Ising model on the stuffed kagome lattice, with J₁, J₁′, W₁, W₂ and h

The infinite stuffed kagome lattice consists of the integer points (x, y), of type A where x and y are both even and B elsewhere, with metric R² = x² + xy + y². Each site has a spin σ = ±1, and H = Σ J σᵢσⱼ + Σ W σᵢσⱼσₖ − Σ h σᵢ, counting each pair once, with couplings labelled by symmetry class. W₁ acts on every image of the equilateral triangle (0,0), (1,0), (0,1) (3/2 per site). W₂ acts on every image of the equilateral triangle (1,0), (0,1), (1,1) (1/2 per site).

class | R² | example | pairs per site
1 | 1 | (0,0) to (1,0), A–B | 3/2
1′ | 1 | (1,0) to (0,1), B–B | 3/2

Bound the ground-state energy per site, E₀, for (J₁, J₁′, W₁, W₂, h) = (3, 3, 1, 1, 16), (8, 2, −2, −4, 1) and (8, −5, −2, −1, 1).

With spatial averages M = ⟨σ⟩, C = ⟨σᵢσⱼ⟩ and T = ⟨σᵢσⱼσₖ⟩, the energy per site is E = (3/2)J₁C₁ + (3/2)J₁′C₁′ + (3/2)W₁T₁ + (1/2)W₂T₂ − (1/4)hM_A − (3/4)hM_B. An inequality that holds in every state of a small cluster can be averaged over all the cluster's symmetry images. That makes it a linear constraint on these moments in any configuration, periodic or not. Below, a, b, c, … are the values on a cluster's sites, in order, and brackets give the classes of their pairs. Each step adds a constraint that the last optimum violates, and minimizes E again. The steps were picked from a wider search, with the final certificate known.

For (3, 3, 1, 1, 16), E = −4M_A − 12M_B + (9/2)C₁ + (9/2)C₁′ + (3/2)T₁ + (1/2)T₂. Term by term, E ≥ −27 at the moments (M_A, M_B, C₁, C₁′, T₁, T₂) = (1, 1, −1, −1, −1, −1).
On the pair a (1,0), b (0,1) [types BB; in class 1′], L₁ = ⟨(1−a)(1−b)⟩ = 1 − 2M_B + C₁′ ≥ 0. It was −2 at the last optimum; now linear programming gives E ≥ −18 at (1, 1, −1, 1, −1, −1).
On (0,0), (1,0) [types AB; in class 1], L₂ = ⟨(1−a)(1−b)⟩ = 1 − M_A − M_B + C₁ ≥ 0. It was −2; now E ≥ −11 at (0, 0, −1, −1, −1, −1).
On the equilateral triangle a (0,0), b (1,0), c (0,1) [types ABB; ab, ac in class 1; bc in 1′], ⟨(a+b+c)²⟩ = 3 + 4C₁ + 2C₁′ ≥ 1, as the sum is odd, so L₃ = 1 + 2C₁ + C₁′ ≥ 0. It was −2; now E ≥ −21/2 at (1, 0, 0, −1, −1, −1).
On (1,0), (0,1), (1,1) [types BBB; all pairs in class 1′], (a+b+c)² ≥ 1 gives L₄ = 1 + 3C₁′ ≥ 0. It was −2; now E ≥ −31/3 at (1/3, 1/3, −1/3, −1/3, −1, −1).
The certificate is E + 31/3 = 4L₁ + 4L₂ + (1/4)L₃ + (1/12)L₄ + (3/2)(1 + T₁) + (1/2)(1 + T₂), in which no term is negative. From above, a search of periodic cells suggests σ = −1 only where x − y ≡ 0 mod 3 (12-site √3×√3 cell). Per cell 12 of 18 and 12 of 18 pairs are antiparallel, which matches the optimum, so E₀ = −31/3.
Relative to the ordering energy (a uniformly random configuration’s energy minus this one’s), 31/3, the gap went 161%, 74%, 6.5%, 1.6%, 0, and dropping one constraint reopens it to 52% (L₁), 74% (L₂), 3.2% (L₃) or 1.6% (L₄). As M_B = 1/3 − (1/2)L₁ + (1/6)L₄, any configuration within ε of E₀ has 1/3 − (1/8)ε ≤ M_B ≤ 1/3 + 2ε.

For (8, 2, −2, −4, 1), E = −(1/4)M_A − (3/4)M_B + 12C₁ + 3C₁′ − 3T₁ − 2T₂. With L₁ to L₄, E ≥ −29/2 at (−1, 1, −1, 1, 1, 1).
On (0,0), (1,0), (0,1) [types ABB; ab, ac in 1; bc in 1′; abc in T₁], L₅ = ⟨(1−a)(1−b)(1−c)⟩ = 1 − M_A − 2M_B + 2C₁ + C₁′ − T₁ ≥ 0. It was −2; now E ≥ −55/4 at (−1, 0, −1, 1, 1, 1).
On the sites of L₂, L₆ = ⟨(1+a)(1+b)⟩ = 1 + M_A + M_B + C₁ ≥ 0. It was −1; now E ≥ −27/2 at (1, −1, −1, 1, 1, 1).
On (1,0), (0,1), (1,1) [types BBB], add these lines, whose means follow the arrows:
  a + b + c → 3M_B
  −(ab + ac + bc) → −3C₁′
  −3abc → −3T₂
Over 2³ states the least sum is −3, so L₇ = 1 + M_B − C₁′ − T₂ ≥ 0. It was −2; now E ≥ −29/3 at (−1/3, −1/3, −1/3, −1/3, 1, 1).
The certificate is E + 29/3 = (5/2)L₃ + (29/12)L₅ + (13/6)L₆ + (23/12)L₇ + (7/12)(1 − T₁) + (1/12)(1 − T₂). Take σ = +1 only where x − y ≡ 0 mod 3 (12-site √3×√3 cell). Per cell 12 of 18 and 12 of 18 pairs are antiparallel, which matches the optimum, so E₀ = −29/3.
Relative to the ordering energy, 29/3, the gap went 50%, 42%, 40%, 0, and dropping one constraint reopens it to 26% (L₃), 50% (L₅), 22% (L₆) or 40% (L₇). For general couplings the multipliers are (3J₁′ − h)/2 on L₃, (6J₁ − 12J₁′ + 5h)/12 on L₅, (3J₁ − 6J₁′ + h)/6 on L₆, (6J₁ − 12J₁′ − h)/12 on L₇, (12J₁′ − 6J₁ − 18W₁ − 5h)/12 on (1 − T₁) and (12J₁′ + h − 6J₁ − 6W₂)/12 on (1 − T₂). Varying h alone, the proof holds for 0 ≤ h ≤ 12/5. Above 12/5 the structure is beaten by σ = −1 on type A and σ = +1 on type B, with moments (−1, 1, −1, 1, −1, 1).

For (8, −5, −2, −1, 1), E = −(1/4)M_A − (3/4)M_B + 12C₁ − (15/2)C₁′ − 3T₁ − (1/2)T₂. With L₁ to L₇, E ≥ −43/2 at (1, −1, −1, 1, 1, −1).
The certificate is E + 43/2 = L₅ + (3/4)L₆ + (1/2)L₇ + (37/4)(1 + C₁) + 8(1 − C₁′) + 2(1 − T₁). Take σ = +1 on type A and σ = −1 on type B. Per cell 6 of 6 and 0 of 6 pairs are antiparallel, which matches the optimum, so E₀ = −43/2.
Relative to the ordering energy, 43/2, dropping one constraint reopens the gap to 9.3% (L₅), 3.5% (L₆) or 4.7% (L₇). For general couplings the multipliers are (h − W₂)/2 on L₅, (h − 2W₂)/4 on L₆, −W₂/2 on L₇, (6J₁ + 6W₂ − 5h)/4 on (1 + C₁), (h − 3J₁′)/2 on (1 − C₁′) and (W₂ − 3W₁ − h)/2 on (1 − T₁). Varying h alone, the proof holds for −1 ≤ h ≤ 5. Above 5 the structure is beaten by σ = −1 on type A and σ = +1 on type B, with moments (−1, 1, −1, 1, −1, 1).

The searches whose results were kept took 0.5 s.